Cutting planes from counting electrons and coupling spins: 5 electrons in 7 orbitals of MgBe⁻ at 5.65 Å

MgBe⁻, with its nuclei 5.65 Å apart along z. We keep 5 electrons in 7 localized ROHF/cc-pVTZ orbitals of the doublet, and freeze the other 12. Filled in the mean field: 1 = s(Be), 2 = s(Mg). Half filled: 3 = px(Mg). Empty: 4 = py(Mg), 5 = px(Be), 6 = pz(Mg), 7 = py(Be).

H = Σ h_pq E_pq + ½ Σ (pq|rs)(E_pq E_rs − δ_qr E_ps), where E_pq = a_p†a_q + b_p†b_q, and a and b annihilate up and down electrons. Our bounds are for this finite model, defined by these rounded integrals, with h_pq = h_qp, (pq|rs) = (qp|rs) = (rs|pq) and all others zero. All energies are in millihartree.
h11 = −836, h22 = −707, h33 = −511, h44 = −563, h55 = −689, h66 = −578, h77 = −697, h12 = −3, h16 = 3, h26 = −37, h35 = −27, h47 = −2
(11|11) = 341, (11|22) = 92, (11|33) = 96, (11|44) = 90, (11|55) = 326, (11|66) = 97, (11|77) = 339, (22|22) = 259, (22|33) = 188, (22|44) = 246, (22|55) = 101, (22|66) = 247, (22|77) = 92, (33|33) = 169, (33|44) = 177, (33|55) = 103, (33|66) = 178, (33|77) = 96, (44|44) = 255, (44|55) = 97, (44|66) = 227, (44|77) = 90, (55|55) = 337, (55|66) = 104, (55|77) = 313, (66|66) = 256, (66|77) = 97, (77|77) = 364
(13|13) = 2, (15|15) = 69, (17|17) = 73, (23|23) = 32, (24|24) = 55, (25|25) = 3, (26|26) = 55, (34|34) = 9, (35|35) = 13, (36|36) = 9, (37|37) = 1, (45|45) = 1, (46|46) = 15, (56|56) = 1, (57|57) = 18
(11|12) = −1, (11|16) = −8, (11|26) = 18, (11|35) = 41, (11|47) = −1, (22|16) = 3, (22|35) = −26, (22|47) = −1, (33|16) = 2, (33|26) = 2, (33|35) = −18, (44|16) = 2, (44|26) = 1, (44|35) = −23, (44|47) = −1, (55|12) = −1, (55|16) = −8, (55|26) = 16, (55|35) = 41, (55|47) = −1, (66|12) = 1, (66|16) = 3, (66|26) = 1, (66|35) = −22, (77|12) = −1, (77|16) = −8, (77|26) = 17, (77|35) = 39, (77|47) = −1
(12|26) = 1, (13|15) = 12, (13|23) = 1, (13|36) = 1, (13|56) = −1, (15|23) = 3, (15|25) = −1, (15|36) = 1, (15|56) = −3, (16|35) = −2, (17|24) = 3, (17|27) = −1, (17|46) = 1, (17|67) = −3, (23|25) = −10, (23|36) = 1, (26|35) = 4, (34|45) = −3, (36|56) = −2, (37|57) = 3

How far can a lower bound on the energy E of the lowest doublet be raised by linear inequalities that can be derived by hand, with no new matrix conditions? The variational 2-RDM (two-electron reduced density matrix) lower bound, or bootstrap, is a semidefinite program. Its unknowns are the one- and two-body moments (expectation values), and it minimizes ⟨H⟩ under conditions that the true state meets. The moments that it finds, the minimizer, need not be those of any state. They can be taken real, and averaged over spin rotations and the changes of orbitals' signs that leave H unchanged. For an open shell, averaging over rotations makes the program smaller but the bound weaker. We start with the sum rules ⟨N⟩ = 5, ⟨E_pq N⟩ = 5⟨E_pq⟩ and ⟨S²⟩ = ¾, and with ⟨O†O⟩ ≥ 0 for every O that removes two electrons (the P condition), adds two (Q) or moves one (G). At each step we try several further conditions, and keep the cheapest that gains at least nine tenths as much as the best.

For orbital 1, say, n1 = E11, m1 = 2 − n1, q1 = n1 − 1, S1 is its spin, and z1, s1 and d1 project on zero, single and double occupation. A configuration lists the number of electrons in each orbital. The upper bound comes from a truncated configuration-interaction (CI) trial state, here CI in the configurations 2210000, 0210002, 0210200, 2012000, 2010020, 0220100, 0012002 and 0010022, at −2142.056. Its main configurations, with their weights rounded down, are 2210000 87.7%, 0210002 3.9%, 0210200 2.8%, 2012000 2.5%, 2010020 2.5%, 0012002 0.12%. We build several such states with the help of full CI, which is affordable here, and pick one with a small error. Full CI also guides the search, by showing how much is left to gain. Numbers are computed in floating point unless they are called proved. Proved bounds are rounded outwards. Unproved energies and gains can be off by 1 in their last digit, as we round them so that they add up. Working uses the printed numbers, an expectation value given without working uses the unrounded moments, and a 0 may be a small number rounded.

Step 1. P, Q and G give −2157.049, which leaves a gap of 14.993. We show a few of the moments, rounded, in units of 10⁻³. We mostly pick ones that differ a lot from the trial state's, or that a test below depends on.
moment | meaning | trial state | minimizer
q3 | excess electrons in px(Mg) | 1 | −196
s3 | px(Mg) singly occupied | 999 | 795
z2 | s(Mg) empty | 53 | 86
m1n5 | holes in s(Be) times electrons in px(Be) | 117 | 220
m1n7 | holes in s(Be) times electrons in py(Be) | 167 | 241
S2·S3 | spin correlation of s(Mg) and px(Mg) | 0 | 37
E53 | an electron from px(Mg) to px(Be) | 6 | 13
Against the trial state, the minimizer changes the terms of H that move no electrons by +9.92. Among the others, it saves most on moving an electron from px(Mg) to px(Be) (−6.03), then a pair from s(Be) to px(Be) (−5.37), then a pair from s(Mg) to py(Mg) (−3.31).

To find the numbered tests, we scan thousands of simple inequalities at the minimizer, and pick a few that it breaks, favouring short ones with a large estimated gain. For contrast, we sometimes add one that it meets.

(1) The spin of px(Mg) can couple to s(Mg) only while that holds one electron, and S2·S3 is −¾ in a singlet and ¼ in a triplet. So S2·S3 ≤ ¼ s2.
⟨¼ s2 − S2·S3⟩ = ¼(5) − 37 ≈ −36, which is impossible. The trial state gives 0.

(2) X = n5 + n7 − m1, the electrons in s(Be), px(Be) and py(Be) less 2, takes integer values, so X² ≥ X.
⟨X⟩ = ⟨n5 + n7 − m1⟩ = 182 + 206 − 187 = 201
⟨X²⟩ = ⟨m1 + n5 + n7 + 2 z1 + 2 d5 + 2 d7 − 2 m1n5 − 2 m1n7 + 2 n5n7⟩ = 187 + 182 + 206 + 2(92) + 2(46) + 2(46) − 2(220) − 2(241) + 2(27) = 75
⟨½X(X − 1)⟩ = ½(75) − ½(201) = −63, which is impossible. The trial state gives 1.2.

(3) An odd number of electrons in s(Be), px(Be) and py(Be) leaves a net spin. With Y = m1 − n5 − n7 + 1 and T = S1 − S5 − S7, Y + 2Tz is odd, so its square is at least 1, and averaging over rotations gives 3Y² + 4T² ≥ 3.
⟨Y²⟩ = ⟨1 + 3 m1 − n5 − n7 + 2 z1 + 2 d5 + 2 d7 − 2 m1n5 − 2 m1n7 + 2 n5n7⟩ = 1000 + 3(187) − 182 − 206 + 2(92) + 2(46) + 2(46) − 2(220) − 2(241) + 2(27) = 673
⟨T²⟩ = ⟨¾ s1 + ¾ s5 + ¾ s7 − 2 S1·S5 − 2 S1·S7 + 2 S5·S7⟩ = ¾(3) + ¾(90) + ¾(114) − 2(8) − 2(11) + 2(6) ≈ 129
⟨3Y² + 4T² − 3⟩ = 3(673) + 4(129) − 3000 = −465, which is impossible. The trial state gives 14.8.

A condition's cost is its number of Lagrange multipliers: one for an equation or inequality, and r(r + 1)/2 for each spin block with r rows, which makes 3724 for P, Q and G. Its gain is the rise in the bound when we add it and solve again.
condition | cost | gain
(1) alone | 1 | 1.368
(2) alone | 1 | 3.655
(3) alone | 1 | 3.215
(1), (2) and (3) | 3 | 5.672
(2) for every choice of orbitals | 35 | 3.655
(1) for every choice of orbitals | 42 | 2.523
(3) for every choice of orbitals | 105 | 4.345
We keep (1), (2) and (3), and the gap falls to 9.321.

Step 2. The unit is now 10⁻⁴.
moment | meaning | trial state | minimizer
s3 | px(Mg) singly occupied | 9988 | 8841
z1 | s(Be) empty | 716 | 912
m1n5 | holes in s(Be) times electrons in px(Be) | 1173 | 2256
S1·S3 | spin correlation of s(Be) and px(Mg) | 0 | 145
E53 | an electron from px(Mg) to px(Be) | 60 | 673

(4) An odd number of electrons in s(Be), px(Be) and py(Be) leaves a net spin. With Y = m1 − n5 − n7 + 1 and T = S1 − S5 + S7, Y + 2Tz is odd, so 3Y² + 4T² ≥ 3.
⟨Y²⟩ = ⟨1 + 3 m1 − n5 − n7 + 2 z1 + 2 d5 + 2 d7 − 2 m1n5 − 2 m1n7 + 2 n5n7⟩ = 10000 + 3(1857) − 1539 − 1067 + 2(912) + 2(527) + 2(470) − 2(2256) − 2(1876) + 2(365) = 9249
⟨T²⟩ = ⟨¾ s1 + ¾ s5 + ¾ s7 − 2 S1·S5 + 2 S1·S7 − 2 S5·S7⟩ = ¾(32) + ¾(485) + ¾(127) − 2(46) + 2(2) − 2(88) = 219
⟨3Y² + 4T² − 3⟩ = 3(9249) + 4(219) − 30000 = −1377, which is impossible. The trial state gives 148.

(5) Let T = S3 + S5, the spin of px(Mg) and px(Be), and R = S − T. They must couple to spin ½, so T·S = ½(S² + T² − R²) is 0 if T² = 0, and otherwise has these ranges: T² = ¾, −¼ to ¾; T² = 2, −½ to 1. So T² − T·S ≥ 0.
⟨T·R⟩ = ⟨S1·S3 + S2·S3 + S3·S4 + S3·S6 + S3·S7 + S1·S5 + S2·S5 + S4·S5 + S5·S6 + S5·S7⟩ = 145 + 14 + 4 + 59 + 60 + 46 + (−12) + 80 + 49 + 88 = 533
With T·S = T² + T·R, ⟨T² − T·S⟩ = ⟨−T·R⟩ = −533, which is impossible. The trial state gives 0.

(6) W = S1·S2 − 3 S1·S5 vanishes unless s(Be) has an unpaired electron. If only orbital 2 has one too, W ≥ −¾, and if only 5 has, W ≥ −¾. If both have, W is −½ in the quartet and ½ ± ½√13 in the doublets. So, rounding down, W ≥ −(11/8) s1.
⟨(11/8) s1 + S1·S2 − 3 S1·S5⟩ = (11/8)(32) + (−18) − 3(46) = −112, which is impossible. The trial state gives 0.

condition | cost | gain
(4) alone | 1 | 0.509
(5) alone | 1 | 0.339
(6) alone | 1 | 0.128
(4), (5) and (6) | 3 | 0.657
(5) for every choice of orbitals | 21 | 0.961
(4) for every choice of orbitals | 105 | 0.539
(6) for every choice of orbitals | 210 | 0.330
We keep (5) for every choice of orbitals, and the gap falls to 8.360.

Step 3.
moment | meaning | trial state | minimizer
q3 | excess electrons in px(Mg) | 12 | −904
s3 | px(Mg) singly occupied | 9988 | 9061
z1 | s(Be) empty | 716 | 878
E53 | an electron from px(Mg) to px(Be) | 60 | 430
E75² | a pair from px(Be) to py(Be) | 671 | 897

(7) The spin of px(Be) can couple to s(Be) only while that holds one electron. So S1·S5 ≤ ¼ s1.
⟨¼ s1 − S1·S5⟩ = ¼(33) − 36 = −27.75, which is impossible. The trial state gives 0.

(8) The spin of s(Be) can't pair fully with s(Mg), px(Mg) and pz(Mg) at once. They have spin j ≤ 3/2, and its product with a spin ½ is at least −(j + 1)/2. So S1·(S2 + S3 + S6) ≥ −(5/4) s1.
⟨(5/4) s1 + S1·S2 + S1·S3 + S1·S6⟩ = (5/4)(33) + (−29) + (−45) + (−45) ≈ −78, which is impossible. The trial state gives 0.

(9) An orbital that is empty or doubly occupied acts as a spin ½ (Anderson's pseudospin), which adding a pair flips. W = ¼[(n5 − 1)(n7 − 1) + (E57² + E75²)] is a product of the pseudospins of px(Be) and py(Be). It is ¼ or −¾ if neither is singly occupied, and otherwise 0. So W ≤ ¼(1 − s5).
⟨¼(1 − s5) − W⟩ = ⟨¼ n7 + ½ d5 − ¼ n5n7 − ½ E75²⟩ = ¼(1002) + ½(442) − ¼(380) − ½(897) = −72, which is impossible. The trial state gives 16.4. Mixing in 72/88.4 ≈ 81% of the trial state would repair it, so alone it can close at most that much of the gap.

(10) Let F be the part of H on s(Be), px(Be) and py(Be), with the mean field of electrons outside (2 in orbital 2, 1 in orbital 3), which makes h11 = −557, h55 = −393.5, h77 = −417.5, h15 = 0, h17 = 0 and h57 = 0.
Diagonalizing it for each number of electrons and spin that can occur there, and rounding down to eighths, shows that F is at least: (0, 0) 0, (1, ½) −557, (2, 0) −801.25, (2, 1) −708.5, (3, ½) −599.625, (3, 3/2) −550, (4, 0) −72.25, (4, 1) −101, (5, ½) 738.5, (6, 0) 1898.
With X = n1 + n5 + n7 − 2 and T = S1 + S5 + S7, it follows that F ≥ L = −802.75 + 45 X + 144 X² + 17 T². This is a subsystem constraint.
As plain numbers, the minimizer has ⟨F⟩ = −789.19, ⟨X⟩ = 0.0635, ⟨X²⟩ = 0.0635 and ⟨T²⟩ = 0.0638, so ⟨F − L⟩ = −789.19 + 802.75 − 45(0.0635) − 144(0.0635) − 17(0.0638) ≈ 0.47, so it holds. The trial state gives 2.53.

condition | cost | gain
(7) alone | 1 | 0.073
(8) alone | 1 | 0.104
(9) alone | 1 | 0.262
(4) alone | 1 | 0.129
(7), (8) and (9) | 3 | 0.357
(7) for every choice of orbitals | 42 | 0.127
(9) for every choice of orbitals | 42 | 0.335
(4) for every choice of orbitals | 105 | 0.131
We keep (7), (8) and (9), and the gap falls to 8.003.

Step 4.
moment | meaning | trial state | minimizer
s3 | px(Mg) singly occupied | 9988 | 9218
m1n6 | holes in s(Be) times electrons in pz(Mg) | 49 | 1250
S3·S6 | spin correlation of px(Mg) and pz(Mg) | 0 | 80
E53 | an electron from px(Mg) to px(Be) | 60 | 442
E64² | a pair from py(Mg) to pz(Mg) | 532 | 707
Against the trial state, the minimizer changes the terms of H that move no electrons by +16.91. Among the others, it saves most on moving an electron from px(Mg) to px(Be) (−8.27), then a pair from s(Be) to px(Be) (−6.12), then a pair from s(Mg) to pz(Mg) (−2.63).

(11) W = ¼[(n4 − 1)(n6 − 1) + (E46² + E64²)] is a product of the pseudospins of py(Mg) and pz(Mg). It is ¼ or −¾ if neither is singly occupied, and otherwise 0. So W ≤ ¼(1 − s4).
⟨¼(1 − s4) − W⟩ = ⟨¼ n6 + ½ d4 − ¼ n4n6 − ½ E64²⟩ = ¼(904) + ½(352) − ¼(332) − ½(707) = −34.5, which is impossible. The trial state gives 0.

(12) An odd number of electrons in s(Be), px(Be), pz(Mg) and py(Be) leaves a net spin. With Y = m1 − n5 − n6 − n7 + 1 and T = S1 + S5 + S6 − S7, Y + 2Tz is odd, so 3Y² + 4T² ≥ 3.
⟨Y²⟩ = ⟨1 + 3 m1 − n5 − n6 − n7 + 2 z1 + 2 d5 + 2 d6 + 2 d7 − 2 m1n5 − 2 m1n6 − 2 m1n7 + 2 n5n6 + 2 n5n7 + 2 n6n7⟩ = 10000 + 3(1807) − 1272 − 904 − 1066 + 2(870) + 2(494) + 2(356) + 2(460) − 2(2018) − 2(1250) − 2(1911) + 2(837) + 2(299) + 2(291) = 9035
⟨T²⟩ = ⟨¾ s1 + ¾ s5 + ¾ s6 + ¾ s7 + 2 S1·S5 + 2 S1·S6 − 2 S1·S7 + 2 S5·S6 − 2 S5·S7 − 2 S6·S7⟩ = ¾(66) + ¾(285) + ¾(193) + ¾(147) + 2(16) + 2(−30) − 2(16) + 2(−53) − 2(45) − 2(−31) ≈ 324
⟨3Y² + 4T² − 3⟩ = 3(9035) + 4(324) − 30000 = −1599, which is impossible. The trial state gives 148.

(13) The spin of px(Mg) can couple to pz(Mg) only while that holds one electron. So S3·S6 ≤ ¼ s6.
⟨¼ s6 − S3·S6⟩ = ¼(193) − 80 ≈ −32, which is impossible. The trial state gives 0.

condition | cost | gain
(11) alone | 1 | 0.047
(12) alone | 1 | 0.076
(13) alone | 1 | 0.010
(4) alone | 1 | 0.061
(11) for every choice of orbitals | 42 | 0.084
(13) for every choice of orbitals | 42 | 0.013
(4) for every choice of orbitals | 105 | 0.129
We keep (4) for every choice of orbitals, and the gap falls to 7.874.

Step 5.
moment | meaning | trial state | minimizer
s3 | px(Mg) singly occupied | 9988 | 9142
z2 | s(Mg) empty | 532 | 754
m1n6 | holes in s(Be) times electrons in pz(Mg) | 49 | 1301
S2·S4 | spin correlation of s(Mg) and py(Mg) | 0 | 56
E53 | an electron from px(Mg) to px(Be) | 60 | 494

(14) The spin of py(Mg) can couple to s(Mg) only while that holds one electron. So S2·S4 ≤ ¼ s2.
⟨¼ s2 − S2·S4⟩ = ¼(129) − 56 = −23.75, which is impossible. The trial state gives 0.

(15) An odd number of electrons in s(Be), px(Be), pz(Mg) and py(Be) leaves a net spin. With Y = m1 − n5 − n6 − n7 + 1 and T = S1 − S5 + S6 + S7, Y + 2Tz is odd, so 3Y² + 4T² ≥ 3.
⟨Y²⟩ = ⟨1 + 3 m1 − n5 − n6 − n7 + 2 z1 + 2 d5 + 2 d6 + 2 d7 − 2 m1n5 − 2 m1n6 − 2 m1n7 + 2 n5n6 + 2 n5n7 + 2 n6n7⟩ = 10000 + 3(1808) − 1240 − 931 − 1090 + 2(853) + 2(477) + 2(363) + 2(444) − 2(2010) − 2(1301) − 2(1889) + 2(930) + 2(317) + 2(244) = 9019
⟨T²⟩ = ⟨¾ s1 + ¾ s5 + ¾ s6 + ¾ s7 − 2 S1·S5 + 2 S1·S6 + 2 S1·S7 − 2 S5·S6 − 2 S5·S7 + 2 S6·S7⟩ = ¾(101) + ¾(287) + ¾(206) + ¾(201) − 2(25) + 2(−51) + 2(25) − 2(−52) − 2(25) + 2(−41) ≈ 466
⟨3Y² + 4T² − 3⟩ = 3(9019) + 4(466) − 30000 = −1079, which is impossible. The trial state gives 148.

(16) While s(Mg) holds one electron, the other orbitals have spin 0 or 1, to make ½ in all. Then S2·S = ½(S² + S2² − (S − S2)²) is ¾ or −¼. So S2·S ≤ ¾ s2.
⟨S2·S⟩ = ⟨¾ s2 + S1·S2 + S2·S3 + S2·S4 + S2·S5 + S2·S6 + S2·S7⟩ = ¾(129) + (−23) + 32 + 56 + (−25) + 35 + (−13) ≈ 159
⟨¾ s2 − S2·S⟩ = ¾(129) − 159 ≈ −62, which is impossible. The trial state gives 0.

A triangle inequality says that the probabilities of an occupation pattern on three spin orbitals and of its opposite have a nonnegative sum.
condition | cost | gain
(14) alone | 1 | 0.032
(15) alone | 1 | 0.046
(16) alone | 1 | 0.106
(12) alone | 1 | 0.043
(14), (15) and (16) | 3 | 0.140
(16) for every choice of orbitals | 7 | 0.145
(14) for every choice of orbitals | 42 | 0.049
(11) for every choice of orbitals | 42 | 0.080
all triangle inequalities | 728 | 0.000
We keep (14), (15) and (16), and the gap falls to 7.734.

Erdahl's T1 condition is ⟨O†O + OO†⟩ ≥ 0 for any sum O of products of three annihilators. The three-body terms cancel. T2 is like T1, but for products of a creator followed by two annihilators. T2′ extends T2 by letting each of its two squares add its own single annihilators, on any of the same orbitals, to O.
These five additions cost 135, and close 48% of the gap. Leaving out each addition in turn would lose 1.962, 0.883, 0.385, 0.162 and 0.140. For comparison, P, Q and G would leave 6.202 with all of T1 at a cost of 6958, or 4.681 with all of T2′ at a cost of 74781. On top of all of T2′, our inequalities would still gain 2.356, so it doesn't imply them all.

For the member of the multiplet with Sz = S, which S₊ annihilates, instead of the average over rotations, P, Q and G alone would cost 10675 and leave an energy gap of 9.860.

For the conditions that we kept, the Lagrange multipliers write H as a constant plus terms with nonnegative expectation values (a sum-of-squares certificate, too long to print). Rounding them and the trial state, checking in exact arithmetic and rounding the result outwards proves −2149.790 ≤ E ≤ −2142.055.
Evaluating the certificate in the trial state shows where the remaining gap is, rounded so as to add up: 1.989 in P, 2.168 in Q, 3.216 in G, 0.158 in (1), (2) and (3), 0.116 in (7), (8) and (9), 0.078 in (4) for every choice of orbitals and 0.009 in (14), (15) and (16). The other condition has under 0.001. Full CI gives −2143.883, so 1.827 of the gap is the trial state's own error.